Building a superpotential for a Klapisch-type model potential, one function at a time

In the continuum in three dimensions, H = −½∇² + V(r) in atomic units, with V(r) = −(1 + 18e^(−4r) + 2r e^(−2r))/r. Bound the lowest level E with ℓ = 2 and with ℓ = 4 by factorizing H. Errors are relative to the binding energy.

Bounds are rounded outwards (lower ones down, upper ones up). Errors come from the printed numbers, unless stated otherwise.

For ℓ = 2 and any φ(r), let A = d/dr − 3/r + φ. On reduced radial functions H = ½A†A + L, where L = V + ½(φ′ + 6φ/r − φ²), so E ≥ inf L (Barta), as A†A ≥ 0. If the solution of Au = 0 has a finite norm and energy, it gives the upper bound ⟨L⟩. Maximizing inf L is a convex problem. Of 27 candidate terms, each step adds the one that does best and can be rounded and proved in interval arithmetic, with near ties going to the shorter formula. A few of the others, picked by rank, are compared with it, using unrounded and uncertified optima. The tables give each step's bounds, L at a few radii, and the time to round and prove the lower bound. Errors are measured from the middle of the node count's interval.

1. Alone, 1/r leaves an error of 44%. Using 1/√r instead would make it 2.1 times as large. With φ = 2.5/r, L = 3.125/r² − 1/r − 2e^(−2r) − 18e^(−4r)/r ≥ −0.0801, tightest at r ≈ 6.2.
2. Adding r e^(−0.05r) removes 91% of the error. That gain would be 98% as large with r e^(−0.0025r²), 82% with a constant and 52% with 1/√r. With φ = 1.2/r + 0.0373r e^(−0.05r), L = 2.28/r² − 1/r + 0.08579e^(−0.05r) − 0.0009325r e^(−0.05r) − 0.000695645r²e^(−0.1r) − 2e^(−2r) − 18e^(−4r)/r ≥ −0.0578, tightest at r ≈ 6.1 and 17.
3. Adding e^(−0.5r) removes 86% of the error. That gain would be 51% as large with r/√(25 + r²), 40% with r e^(−0.0004r²) and 23% with 1/√r. With φ = 1.33/r + 0.03396r e^(−0.05r) − 0.66e^(−0.5r), L = 2.44055/r² − 1/r + 0.0736932e^(−0.05r) − 0.000849r e^(−0.05r) − 0.0005766408r²e^(−0.1r) − 1.1022e^(−0.5r)/r + 0.165e^(−0.5r) + 0.0224136r e^(−0.55r) − 0.2178e^(−r) − 2e^(−2r) − 18e^(−4r)/r ≥ −0.056, tightest at r ≈ 12.
4. Adding r e^(−0.0025r²) removes 48% of the error. That gain would be 84% as large with r/√(2500 + r²). With φ = 38/(29r) + 0.041r e^(−0.05r) − 0.667e^(−0.5r) − 0.0051r e^(−0.0025r²), φ′ = −38/(29r²) + 0.00205(20 − r)e^(−0.05r) + 0.3335e^(−0.5r) + 0.0000255(r² − 200)e^(−0.0025r²) and L ≥ −0.05586, tightest at r ≈ 4.1, 8.8 and 16.
5. Adding r e^(−0.25r²) removes 43% of the error. That gain would be 30% as large with r/√(4 + r²). With φ = 1.303/r + 0.041r e^(−0.05r) − 0.67e^(−0.5r) − 0.00508r e^(−0.0025r²) − 0.019r e^(−0.25r²), φ′ = −1.303/r² + 0.00205(20 − r)e^(−0.05r) + 0.335e^(−0.5r) + 0.0000254(r² − 200)e^(−0.0025r²) + 0.0095(r² − 2)e^(−0.25r²) and L ≥ −0.055796, tightest at r ≈ 3.0, 5.2, 8.0 and 16.

A validated node count gives −0.0557106 < E < −0.0557105.
step | lower | error | upper | error | L(3) | L(6.5) | L(9.9) | L(14) | L(20) | time
1 | −0.0801 | 44% | u ∉ L² | – | 0.0089 | −0.0799 | −0.0691 | −0.0555 | −0.0422 | 8 ms
2 | −0.0578 | 3.8% | u ∉ L² | – | −0.0182 | −0.0576 | −0.0564 | −0.0573 | −0.0573 | 20 ms
3 | −0.056 | 0.52% | u ∉ L² | – | −0.05286 | −0.05597 | −0.05598 | −0.05593 | −0.05424 | 50 ms
4 | −0.05586 | 0.27% | u ∉ L² | – | −0.05421 | −0.05577 | −0.05584 | −0.05584 | −0.05557 | 80 ms
5 | −0.055796 | 0.15% | u ∉ L² | – | −0.055791 | −0.055782 | −0.055769 | −0.055775 | −0.055530 | 0.1 s

Refitting without one term multiplies the final unrounded error by 630 (1/r), 13 (r e^(−0.05r)), 22 (e^(−0.5r)), 2.6 (r e^(−0.0025r²)) and 1.6 (r e^(−0.25r²)). At step 5 the dual optimum (uncertified), the lowest-energy distribution that these terms can't rule out, puts probabilities 0.03, 0.05, 0.56 and 0.36 at r ≈ 3.01, 5.19, 8.01 and 15.8. Its ⟨r⟩ ≈ 10.5 and ⟨V⟩ ≈ −0.112 compare with the true 10.4 and −0.112.

For ℓ = 4, L = V + ½(φ′ + 10φ/r − φ²).

1. Alone, 1/√r leaves an error of 11%. Using 1/r instead would make it 2.2 times as large, and using e^(−0.2r) instead would make it 10 times as large. With φ = 1/√r, L = 4.75/r^(3/2) − 1.5/r − 2e^(−2r) − 18e^(−4r)/r ≥ −0.0222, tightest at r ≈ 23. Here u = r⁵ exp(−2√r).
2. Adding 1/(5 + r) removes 91% of the error. That gain would be 97% as large with e^(−0.05r). With φ = 2.36/√r − 8.18/(5 + r), L = 11.21/r^(3/2) − 3.7848/r − 40.9/(r(5 + r)) + 19.3048/(√r (5 + r)) − 29.3662/(5 + r)² − 2e^(−2r) − 18e^(−4r)/r ≥ −0.0202, tightest at r ≈ 9.7 and 27. Here u = r⁵ (5 + r)^(8.18) exp(−4.72√r).
3. Adding r/√(10000 + r²) removes 94% of the error. That gain would be 99% as large with r e^(−0.05r). With φ = 1.88/√r − 5.966/(5 + r) + 0.0954r/√(10000 + r²), φ′ = −0.94/r^(3/2) + 5.966/(5 + r)² + 954/(10000 + r²)^(3/2) and L ≥ −0.020013, tightest at r ≈ 17 and 32.

A validated node count gives −0.020000006 < E < −0.020000005.
step | lower | error | upper | error | L(10) | L(19) | L(27) | L(36) | L(50) | time
1 | −0.0222 | 11% | −0.01904 | 4.8% | 0.0002 | −0.0216 | −0.0217 | −0.0197 | −0.0166 | 10 ms
2 | −0.0202 | 1.0% | −0.019987 | 0.065% | −0.02019 | −0.01999 | −0.02019 | −0.01994 | −0.01893 | 50 ms
3 | −0.020013 | 0.065% | −0.01999957 | 0.0022% | −0.019274 | −0.020011 | −0.020011 | −0.020012 | −0.020008 | 70 ms

At step 3 the dual optimum (uncertified), the lowest-energy distribution that these terms can't rule out, puts probabilities 0.351, 0.645 and 0.004 at r ≈ 17.3, 32.8 and 56.8. Its ⟨r⟩ ≈ 27.5 and ⟨V⟩ ≈ −0.0400 compare with the true 27.5 and −0.0400.